Anisotropic two-photon Rabi model: lowest level of a sector

A doublet (σz = ±1, σ₊ = σ₋† = |↑⟩⟨↓|) couples to an untruncated oscillator a. In units of a's quantum,
H = a†a + σz + 0.25(a²σ₊ + a†²σ₋) + 0.6(a†²σ₊ + a²σ₋).
Enclose the lowest energy E among the states that H connects to |0,↓⟩ (no quanta).

Bounds are rounded outwards (lower ones down, upper ones up). Gaps, misses and percentage errors come from the printed numbers.

a²σ₊ annihilates |0,↓⟩, and a†²σ₊ and a†²σ₋ alternately generate |0,↓⟩, |2,↑⟩, |4,↓⟩, |6,↑⟩, |8,↓⟩, …. In this chain d(n) = ⟨n|H|n⟩ and β(n) = ⟨n−1|H|n⟩², counting sites from 0.
|4j,↓⟩: d(2j) = 4j − 1, β(2j) = 0.0625(4j)(4j−1).
|4j+2,↑⟩: d(2j+1) = (4j+2) + 1 = 4j + 3, β(2j+1) = 0.36(4j+2)(4j+1).
Thus d = −1, 3, 3, 7, 7, 11, 11, 15, … and β = 0, 0.72, 0.75, 10.8, 3.5, 32.4, 8.25, 65.52, ….

For any weight q > 0, a link can lower the energy by at most qψ(n)² + (β/q)ψ(n−1)², by a completed square. So H ≥ diag R, with R(n) = d(n) − q(n) − β(n+1)/q(n+1) and q(0) = 0. The weights q(2j) = 0.5(4j) and q(2j+1) = 0.8(4j+2) give
R(2j) = 4j − 1 − 0.5(4j) − 0.45(4j+1) = 0.2j − 1.45,
R(2j+1) = 4j + 3 − 0.8(4j+2) − 0.125(4j+3) = 0.3j + 1.025.
So R = −1.45, 1.025, −1.25, 1.325, −1.05, … and E ≥ R(0) = −1.45.

Now keep sites 0 to 5 exact. Beyond site 5, R(n) ≥ R(6) = −0.85 ≥ x = −1.1842, so there the pivots of H − x, eliminated inwards by p(n) = d(n) − x − β(n+1)/p(n+1), are at least q(n). From q(6) = 6, rounding down:
p(5): 12.1842 − 8.25/6 → 10.8092
p(4): 8.1842 − 32.4/10.8092 → 5.1867
p(3): 8.1842 − 3.5/5.1867 → 7.5093
p(2): 4.1842 − 10.8/7.5093 → 2.7459
p(1): 4.1842 − 0.75/2.7459 → 3.911
p(0): 0.1842 − 0.72/3.911 → 0.0001
All are positive, so E ≥ −1.1842. The state ψ = (200, −43, 14, −6, 2, −1) has Σψ² = 42086 and Σdψ² = −40000 + 5547 + 588 + 252 + 28 + 11 = −33574, and the links subtract 2(8600√0.72 + 602√0.75 + 84√10.8 + 12√3.5 + 2√32.4) ≥ 16257.1, so ⟨H⟩ ≤ (−33574 − 16257.1)/42086 ≤ −1.184.

The coupling lowers the level by S = d(0) − E ≈ 0.184. Each row is a separate certificate, whose pivots keep more digits than the worked ones.
last site kept | lower (pivots) | upper (chain cut there) | gap/S | time
1 | −1.250 (tail) | −1.172 | 0.42 | 4 ms
2 | −1.1894 | −1.1799 | 0.052 | 4 ms
4 | −1.18425 | −1.18389 | 0.0020 | 3 ms
6 | −1.184096 | −1.184078 | 9.8e-5 | 3 ms
8 | −1.18408928 | −1.18408832 | 5.2e-6 | 3 ms
10 | −1.184088950 | −1.184088893 | 3.1e-7 | 4 ms
(tail): set by the least R further out.

The bound −1.45 misses by 145% of S, of which 43% is ⟨R⟩ − R(0) and 57% the dropped squares. Uncertified, ⟨a†a⟩ ≈ 0.113 and ⟨σz⟩ ≈ −0.909.

Second-order perturbation theory about site 0 gives −1 − 0.72/4 ≈ −1.18000, which is too high by 2.2% of S. Fourth order adds (0.72/4²)(0.72/4 − 0.75/4) ≈ −0.00034, and the sum, −1.18034, is too high by 2.0% of S. Without the odd links (rotating-wave approximation) the lowest level is the unpaired |0,↓⟩, at −1, which is too high by 100% of S.